Anticommutation bounds for the Ising–Dzyaloshinskii–Moriya model on a 12-site fragment of the honeycomb lattice

With Pauli matrices X, Y, Z on 12 sites, H is the sum of
−2ZᵢZⱼ + XᵢYⱼ − YᵢXⱼ on i–j = 1–2, 2–3, 2–5, 4–5, 4–6, 5–7, 6–9, 7–8, 7–10, 8–11, 9–10, 10–12
Bound its lowest eigenvalue E₀.

Bounds, including those on the stars' eigenvalues, are rounded outwards (lower ones down, upper ones up). Percentages come from the printed bounds.

The 36 terms alone give E₀ ≥ −12×2 − 24×1 = −48. If strings P anticommute in pairs, (Σ cP)² = Σ c². Split H into such groups, and add up their minima:
  −2Z₁Z₂ + X₂Y₃ − Y₂X₅ ≥ −√6
  X₁Y₂ − 2Z₂Z₃ + X₂Y₅ ≥ −√6
  −Y₁X₂ − Y₂X₃ − 2Z₂Z₅ ≥ −√6
  −2Z₄Z₅ + X₅Y₇ ≥ −√5
  X₄Y₅ − 2Z₅Z₇ ≥ −√5
  −Y₄X₅ − Y₅X₇ ≥ −√2
  −2Z₄Z₆ − Y₆X₉ ≥ −√5
  X₄Y₆ + X₆Y₉ ≥ −√2
  −Y₄X₆ − 2Z₆Z₉ ≥ −√5
  −2Z₇Z₈ − Y₈X₁₁ ≥ −√5
  X₇Y₈ + X₈Y₁₁ ≥ −√2
  −Y₇X₈ − 2Z₈Z₁₁ ≥ −√5
  −2Z₇Z₁₀ + X₉Y₁₀ + X₁₀Y₁₂ ≥ −√6
  X₇Y₁₀ − Y₉X₁₀ − 2Z₁₀Z₁₂ ≥ −√6
  −Y₇X₁₀ − 2Z₉Z₁₀ − Y₁₀X₁₂ ≥ −√6
So E₀ ≥ −6×√6 − 6×√5 − 3×√2 ≥ −32.356.

Halving some terms between two groups does better:
  −2Z₁Z₂ + X₂Y₃ − Y₂X₅ ≥ −√6
  X₁Y₂ − 2Z₂Z₃ + 0.5X₂Y₅ ≥ −√5.25
  −Y₁X₂ − Y₂X₃ − Z₂Z₅ ≥ −√3
  −Z₂Z₅ + X₄Y₅ + X₅Y₇ ≥ −√3
  0.5X₂Y₅ − Y₄X₅ − 2Z₅Z₇ ≥ −√5.25
  −2Z₄Z₅ − Y₄X₆ ≥ −√5
  −Z₄Z₆ + X₆Y₉ ≥ −√2
  −Z₄Z₆ − Y₆X₉ ≥ −√2
  X₄Y₆ − 2Z₆Z₉ ≥ −√5
  −Y₅X₇ − Y₇X₈ − Z₇Z₁₀ ≥ −√3
  −Z₇Z₈ + X₈Y₁₁ ≥ −√2
  −Z₇Z₈ − Y₈X₁₁ ≥ −√2
  X₇Y₈ − 2Z₈Z₁₁ ≥ −√5
  −Z₇Z₁₀ − Y₉X₁₀ − Y₁₀X₁₂ ≥ −√3
  X₇Y₁₀ − 2Z₉Z₁₀ + X₁₀Y₁₂ ≥ −√6
  −Y₇X₁₀ + X₉Y₁₀ − 2Z₁₀Z₁₂ ≥ −√6
So E₀ ≥ −3×√6 − 2×√5.25 − 4×√3 − 3×√5 − 4×√2 ≥ −31.225.

Or split H into stars, each with half of each of one site's bonds. Their lowest eigenvalues are at least −1.001 for {1,3,11,12}, −3.001 for {2,5,7,10} and −2.001 for {4,6,8,9}, so E₀ ≥ −24.012.

From above, take a stabilizer state with Z₁Z₂ = Z₂Z₃ = Z₂Z₅ = Z₄Z₅ = Z₄Z₆ = Z₅Z₇ = Z₆Z₉ = Z₇Z₈ = Z₇Z₁₀ = Z₈Z₁₁ = Z₁₀Z₁₂ = +1. Then Z₉Z₁₀ = Z₄Z₅·Z₄Z₆·Z₅Z₇·Z₆Z₉·Z₇Z₁₀ = +1. The other 24 terms average 0, as each anticommutes with one of these (X₁Y₂ with Z₂Z₃, Y₁X₂ with Z₂Z₃, X₂Y₃ with Z₁Z₂, Y₂X₃ with Z₁Z₂, X₂Y₅ with Z₁Z₂, Y₂X₅ with Z₁Z₂, X₄Y₅ with Z₂Z₅, Y₄X₅ with Z₂Z₅, …). So E₀ ≤ −12×2 = −24.

A Lanczos vector on 4096 states certifies E₀ ≤ −23.99999. Relative to that upper bound, the groups are 30% off, the stars 0.050% and the stabilizer state <0.001%. A moment bound minimizes ⟨H⟩ requiring only ⟨O†O⟩ ≥ 0, for O in the span of 1 and:
  the 36 single Paulis (198 moments after symmetry): no gain over −48
  the 36 terms, knowing only which anticommute (Lovász): E₀ ≥ −30.966, 29% off
  the terms, with their true products (534 moments, 0.1 s): E₀ ≥ −24.00001, <0.001% off
  + all strings on a site or bond (1248 moments, 0.6 s): E₀ ≥ −24.00001, <0.001% off

Uncertified means of each type of term:
term | Lovász | last relaxation | a ground state
ZZ | 0.780 | 1.000 | 1.000
XY | −0.510 | 0.000 | 0.000
YX | 0.510 | 0.000 | 0.000